Sharing the field among bonds: the XYZ model in a field on a graph of five sites and six bonds

Each site has a spin ½ with Pauli matrices X, Y, Z, and a string is a product of these. Enclose the lowest eigenvalue E₀ of
  (a) H = −5X₁X₂ − 2Y₁Y₂ − Z₁Z₂ − 2X₁X₃ − 5X₂X₃ − 5X₂X₄ − 2Y₂Y₄ − Z₂Z₄ − 2X₃X₄ − 5X₃X₅ − 8Z₁ − 8Z₂ − 2Z₃ − 8Z₄ − 2Z₅
  (b) H = −16X₁X₂ + 2Z₁Z₂ − 10X₁X₃ − 2Y₁Y₃ − Z₁Z₃ − 7X₂X₃ + Y₂Y₃ + 2Z₂Z₃ − 16X₂X₄ + 2Z₂Z₄ − 10X₃X₄ − 2Y₃Y₄ − Z₃Z₄ − 10X₃X₅ − 2Y₃Y₅ − Z₃Z₅ − 9Z₁ − 15Z₂ − 12Z₃ − 9Z₄ − 3Z₅
  (c) H = −3X₁X₂ − Y₁Y₂ − 2X₁X₃ − Y₁Y₃ + 2Z₁Z₃ − 2X₂X₃ − 3X₂X₄ − Y₂Y₄ − 2X₃X₄ − Y₃Y₄ + 2Z₃Z₄ − 3X₃X₅ − Y₃Y₅ + Z₃Z₅ − 8Z₁ − 4Z₂ − 2Z₃ − 8Z₄ − 4Z₅

Bounds are rounded outwards (lower ones down, upper ones up). Percentages come from the rounded numbers as printed.

(a) Giving each term its own lowest eigenvalue, E₀ ≥ −58. On one bond, ZZ = q = ±1 is conserved, so YY = −qXX and the second Z is q times the first. That leaves two anticommuting strings, so xXX + yYY + zZZ with fields −b and −b′ has the lowest level qz − √((x − qy)² + (b + qb′)²), listed below for q = 1 and then −1. Each site's field may be divided among its bonds so as to raise the total. Split H into the left sides of
  −5X₁X₂ − 2Y₁Y₂ − Z₁Z₂ − (11/2)Z₁ − (1/2)Z₂ ≥ min(−1 − √(3² + 6²), 1 − √(7² + 5²)) = −1 − 3√5
  −2X₁X₃ − (5/2)Z₁ ≥ min(−√(2² + (5/2)²), −√(2² + (5/2)²)) = −√41/2
  −5X₂X₃ − (13/2)Z₂ ≥ min(−√(5² + (13/2)²), −√(5² + (13/2)²)) = −√269/2
  −5X₂X₄ − 2Y₂Y₄ − Z₂Z₄ − Z₂ − (9/2)Z₄ ≥ min(−1 − √(3² + (11/2)²), 1 − √(7² + (7/2)²)) = −1 − √157/2
  −2X₃X₄ − (7/2)Z₄ ≥ min(−√(2² + (7/2)²), −√(2² + (7/2)²)) = −√65/2
  −5X₃X₅ − 2Z₃ − 2Z₅ ≥ min(−√(5² + 4²), −√(5² + 0²)) = −√41
So E₀ ≥ −2 − 3√5 − 3√41/2 − √65/2 − √157/2 − √269/2 ≥ −36.8097.

For an upper bound, take these blocks side by side (unnormalized, with Z = 1 on ↑):
  7|↑↑⟩ + 3|↑↓⟩ + 2|↓↑⟩ + |↓↓⟩ on sites 1 and 2, with ⟨X₁⟩ = 34/63, ⟨Z₁⟩ = 53/63, ⟨X₂⟩ = 46/63, ⟨Y₂⟩ = 0, ⟨Z₂⟩ = 43/63, ⟨X₁X₂⟩ = 26/63, ⟨Y₁Y₂⟩ = −2/63, ⟨Z₁Z₂⟩ = 37/63
  5|↑↑⟩ + 3|↑↓⟩ + 4|↓↑⟩ + 3|↓↓⟩ on sites 3 and 5, with ⟨X₃⟩ = 58/59, ⟨Z₃⟩ = 9/59, ⟨Z₅⟩ = 23/59, ⟨X₃X₅⟩ = 54/59
  3|↑⟩ + |↓⟩ on site 4, with ⟨X₄⟩ = 3/5, ⟨Y₄⟩ = 0, ⟨Z₄⟩ = 4/5
A term's mean is the product of its parts' means in the blocks. This gives ⟨H⟩ = −5·(26/63) − 2·(−2/63) − 37/63 − 2·(34/63)·(58/59) − 5·(46/63)·(58/59) − 5·(46/63)·(3/5) − (43/63)·(4/5) − 2·(58/59)·(3/5) − 5·(54/59) − 8·(53/63) − 8·(43/63) − 2·(9/59) − 8·(4/5) − 2·(23/59) ≤ −35.4049.

Hence −36.8097 ≤ E₀ ≤ −35.4049, a gap of 4.0% of the trial energy's depth below the spectrum's mean (at 0). Numerically (uncertified) E₀ ≈ −35.9380, so the lower bound has 62% of the slack.

(b) Term by term, E₀ ≥ −133. Split H into the left sides of
  −16X₁X₂ + 2Z₁Z₂ − 6Z₁ − 6Z₂ ≥ min(2 − √(16² + 12²), −2 − √(16² + 0²)) = −18
  −10X₁X₃ − 2Y₁Y₃ − Z₁Z₃ − 3Z₁ − 3Z₃ ≥ min(−1 − √(8² + 6²), 1 − √(12² + 0²)) = −11
  −7X₂X₃ + Y₂Y₃ + 2Z₂Z₃ − 3Z₂ − 3Z₃ ≥ min(2 − √(8² + 6²), −2 − √(6² + 0²)) = −8
  −16X₂X₄ + 2Z₂Z₄ − 6Z₂ − 6Z₄ ≥ −18
  −10X₃X₄ − 2Y₃Y₄ − Z₃Z₄ − 3Z₃ − 3Z₄ ≥ −11
  −10X₃X₅ − 2Y₃Y₅ − Z₃Z₅ − 3Z₃ − 3Z₅ ≥ −11
So E₀ ≥ −77.

Both values of q tie on every bond, as these fields are tuned to make a product state exact. With ⟨Z⟩ = 1/3 and ⟨X⟩ = 2√2/3 on every site, ⟨H⟩ = −69·(8/9) + 3·(1/9) − 48·(1/3) = −77. The bounds meet, so E₀ = −77.

(c) Term by term, E₀ ≥ −51. Split H into the left sides of
  −3X₁X₂ − Y₁Y₂ − 2Z₁ − (3/2)Z₂ ≥ min(−√(2² + (7/2)²), −√(4² + (1/2)²)) = −√65/2
  −2X₁X₃ − Y₁Y₃ + 2Z₁Z₃ − 6Z₁ − (5/2)Z₃ ≥ min(2 − √(1² + (17/2)²), −2 − √(3² + (7/2)²)) = −2 − √85/2
  −2X₂X₃ − (3/2)Z₂ + Z₃ ≥ min(−√(2² + (1/2)²), −√(2² + (5/2)²)) = −√41/2
  −3X₂X₄ − Y₂Y₄ − Z₂ − 3Z₄ ≥ min(−√(2² + 4²), −√(4² + 2²)) = −2√5
  −2X₃X₄ − Y₃Y₄ + 2Z₃Z₄ − (3/2)Z₃ − 5Z₄ ≥ min(2 − √(1² + (13/2)²), −2 − √(3² + (7/2)²)) = −2 − √85/2
  −3X₃X₅ − Y₃Y₅ + Z₃Z₅ + Z₃ − 4Z₅ ≥ min(1 − √(2² + 3²), −1 − √(4² + 5²)) = −1 − √41
So E₀ ≥ −5 − 2√5 − 3√41/2 − √65/2 − √85 ≥ −32.3275.

For an upper bound, start from the state with Z₁ = Z₂ = Z₄ = X₃X₅ = 1, Z₃Z₅ = −1. With c = cos θ and s = sin θ, U = exp(iθG/2) has U†PU = cP + i·sPG if P anticommutes with G. Apply U in turn for
  G = X₃Y₅, c₁ = 3/5, s₁ = 4/5
  G = Y₁X₃, c₂ = 24/25, s₂ = −7/25
  G = X₃Y₄, c₃ = 24/25, s₃ = −7/25
  G = Y₂X₃, c₄ = 15/17, s₄ = −8/17
Only products of the fixed strings have nonzero means in the starting state, so ⟨X₁X₂⟩ = s₂s₄ = 56/425, ⟨Y₁Y₂⟩ = ⟨Y₂Y₄⟩ = 0, ⟨X₁X₃⟩ = −s₂ = 7/25, ⟨Y₁Y₃⟩ = −s₁s₂c₃c₄ = 2016/10625, ⟨Z₁Z₃⟩ = −s₁c₃c₄ = −288/425, ⟨X₂X₃⟩ = −s₄ = 8/17, ⟨X₂X₄⟩ = s₃s₄ = 56/425, ⟨X₃X₄⟩ = −s₃ = 7/25, ⟨Y₃Y₄⟩ = −s₁c₂s₃c₄ = 2016/10625, ⟨Z₃Z₄⟩ = −s₁c₂c₄ = −288/425, ⟨X₃X₅⟩ = c₁ = 3/5, ⟨Y₃Y₅⟩ = c₁c₂c₃c₄ = 5184/10625, ⟨Z₃Z₅⟩ = −c₂c₃c₄ = −1728/2125, ⟨Z₁⟩ = c₂ = 24/25, ⟨Z₂⟩ = c₄ = 15/17, ⟨Z₃⟩ = −s₁c₂c₃c₄ = −6912/10625, ⟨Z₄⟩ = c₃ = 24/25, ⟨Z₅⟩ = s₁ = 4/5. This gives ⟨H⟩ = −3·(56/425) − 2·(7/25) − 2016/10625 + 2·(−288/425) − 2·(8/17) − 3·(56/425) − 2·(7/25) − 2016/10625 + 2·(−288/425) − 3·(3/5) − 5184/10625 − 1728/2125 − 8·(24/25) − 4·(15/17) − 2·(−6912/10625) − 8·(24/25) − 4·(4/5) ≤ −29.8312.

Hence −32.3275 ≤ E₀ ≤ −29.8312, a gap of 8.4% of the trial energy's depth below the spectrum's mean (at 0). Numerically E₀ ≈ −30.2033, so the lower bound has 85% of the slack.